Bound states of a waveguide junction with three leads

· · · · A · ·
· · · B C D ·
· · E F G H I
· · · J K L ·
← M N O · · ·
· ↓ · P Q · ·
· · · · ↓ · ·

A to Q are unit squares. Each arrow continues its row or column to infinity. With hard walls, bound the eigenvalues λₙ of −∇² below the continuum.

Bounds are rounded outwards (lower ones down, upper ones up). Gaps and binding energies come from the printed numbers.

The leads are 1 wide, so the continuum's edge is π² = 9.869604. Hersch's method gives each shared border its own number p, and adds p∫ψ² over that border to the energy on one side and −p∫ψ² on the other, which changes nothing in total. Each piece then separates into intervals with these Robin coefficients at their ends (∞ at walls), and λ₁ is at least the lowest piece's level. The table gives each interval's two coefficients and its ground state, with rounded constants and coordinates measured within the piece, and adds up the exact levels, each rounded down.

piece | x ends: ground state | y ends: ground state | level ≥
A | (∞, ∞): sin(πx) | (−2.85, ∞): sinh(2.83(1−y)) | 9.86 − 8.02 = 1.84
B | (∞, −0.68): sin(0.949x) | (−0.66, ∞): sin(0.976(1−y)) | 0.90 + 0.95 = 1.85
C | (0.68, 0.69): cos(1.11x − 0.55) | (−0.45, 2.85): sin(0.780(1−y) + 0.27) | 1.22 + 0.60 = 1.82
D | (−0.69, ∞): sin(0.935(1−x)) | (−0.65, ∞): sin(0.990(1−y)) | 0.87 + 0.97 = 1.84
E | (∞, −2.85): sinh(2.83x) | (∞, ∞): sin(πy) | −8.02 + 9.86 = 1.84
F | (2.85, −0.48): sin(0.742x + 0.25) | (0.78, 0.66): cos(1.13y − 0.60) | 0.55 + 1.28 = 1.83
G | (0.48, 0.51): cos(0.956x − 0.47) | (0.55, 0.45): cos(0.959y − 0.52) | 0.91 + 0.92 = 1.83
H | (−0.51, 2.85): sin(0.700(1−x) + 0.24) | (0.87, 0.65): cos(1.16y − 0.64) | 0.49 + 1.33 = 1.82
I | (−2.85, ∞): sinh(2.83(1−x)) | (∞, ∞): sin(πy) | −8.02 + 9.86 = 1.84
J | (∞, −0.19): sin(1.44x) | (2.01, −0.78): sinh(0.491y + 0.25) | 2.07 − 0.25 = 1.82
K | (0.19, 0.46): cos(0.776x − 0.24) | (∞, −0.55): sin(1.11y) | 0.60 + 1.23 = 1.83
L | (−0.46, ∞): sin(1.21(1−x)) | (∞, −0.87): sin(0.616y) | 1.45 + 0.38 = 1.83
M | (2.83, −2.03): sinh(2.02x + 0.89) | (2.83, ∞): sin(2.43(1−y)) | −4.08 + 5.91 = 1.83
N | (2.03, −2.83): cosh(2.83x + 0.90) | (∞, ∞): sin(πy) | −8.03 + 9.86 = 1.83
O | (2.83, ∞): sin(2.43(1−x)) | (1.96, −2.01): cosh(2.01y + 2.2) | 5.91 − 4.05 = 1.86
P | (∞, 2.09): sin(2.31x) | (∞, −1.96): sinh(1.87y) | 5.32 − 3.50 = 1.82
Q | (−2.09, ∞): sinh(2.02(1−x)) | (2.83, ∞): sin(2.43(1−y)) | −4.07 + 5.91 = 1.84

The leads at M and Q, with p = −2.83, have π² − 2.83² ≥ 1.86. So λ₁ ≥ 1.82.

Cutting off a lead 1.5 widths down with a Robin wall of coefficient κ leaves a tail that costs at least its threshold minus κ². So λₙ is at least the smaller of that and the cut region's n-th level, which finite elements bound by Lehmann–Goerisch. The same functions, with tails that decay at the rate κ, give upper bounds. Binding is the edge minus the upper bound.

n | κ | lower | upper | binding/edge | gap/binding
1 | 2.815 | 1.94261 | 1.94263 | 80.3% | 0.00025%
2 | 2.274 | 4.69334 | 4.69339 | 52.4% | 0.00097%
3 | 2.209 | 4.98794 | 4.98798 | 49.5% | 0.00082%
4 | 1.6 | 7.30798 | 7.30856 | 25.9% | 0.023%
5 | 1.362 | 8.01274 | 8.01301 | 18.8% | 0.015%
6 | 1.193 | 8.44465 | 8.44494 | 14.4% | 0.020%
7 | 1.149 | 8.54736 | 8.54774 | 13.4% | 0.029%
8 | 0.7292 | 9.33748 | 9.33765 | 5.39% | 0.032%

Neumann cuts at the arrows' tails leave level 9 at or above 9.884, so exactly eight levels lie below the edge. The maps give the trial probabilities in percent (uncertified), with the sign of ψ, or ± where both signs matter.

n = 1, with under 1% in the leads:
 ·  ·  · <1  ·  ·
 ·  ·  4 14  4  ·
 · <1 13 34 13 <1
 ·  ·  4 10  4  ·
<1 <1 <1  ·  ·  ·
 ·  · <1 <1  ·  ·

n = 2, with under 1% in the leads:
  ·   ·   ·  <1   ·   ·
  ·   ·  +3  ±4  −9   ·
  ·  +2 +25  ±9 −25  −1
  ·   · +13  ±4  −4   ·
 <1  <1  +1   ·   ·   ·
  ·   ·  <1  <1   ·   ·

n = 3, with under 1% in the leads:
  ·   ·   ·  +2   ·   ·
  ·   · +10 +28  +3   ·
  ·  <1  ±4 ±10  −6  <1
  ·   ·  −6 −20 −10   ·
 <1  <1  −1   ·   ·   ·
  ·   ·  <1  <1   ·   ·

n = 4, with 3% in the leads:
  ·   ·   ·  <1   ·   ·
  ·   ·  −1  +2  +3   ·
  ·  <1  −2  ±2  ±1  <1
  ·   · +10  ±1  −1   ·
 +5 +11 +39   ·   ·   ·
  ·   · +14  +5   ·   ·

n = 5, with 28% in the leads:
  ·   ·   ·  <1   ·   ·
  ·   ·  +1  ±1  −1   ·
  ·  <1  ±1  <1  <1  <1
  ·   ·  −3  ±1  +1   ·
+53  +6  −2   ·   ·   ·
  ·   ·  −1  −1   ·   ·

n = 6, with 4% in the leads:
  ·   ·   ·  −1   ·   ·
  ·   ·  +9  ±6  −7   ·
  ·  +1  ±8  ±2  ±6  +1
  ·   · −12  ±6  +7   ·
 −1  <1  +4   ·   ·   ·
  ·   · +13 +12   ·   ·

n = 7, with under 1% in the leads:
  ·   ·   ·  −2   ·   ·
  ·   ·  ±2 −11  +6   ·
  ·  +5 +21  −5 +22  +5
  ·   ·  +3 −13  −3   ·
 <1  <1  <1   ·   ·   ·
  ·   ·  −1  −1   ·   ·

n = 8, with 18% in the leads:
  ·   ·   ·  −1   ·   ·
  ·   ·  −7  ±4  +1   ·
  ·  <1  ±2  +7  ±3  −1
  ·   ·  ±3  ±2  −7   ·
 +1  −4 −11   ·   ·   ·
  ·   ·  +6 +22   ·   ·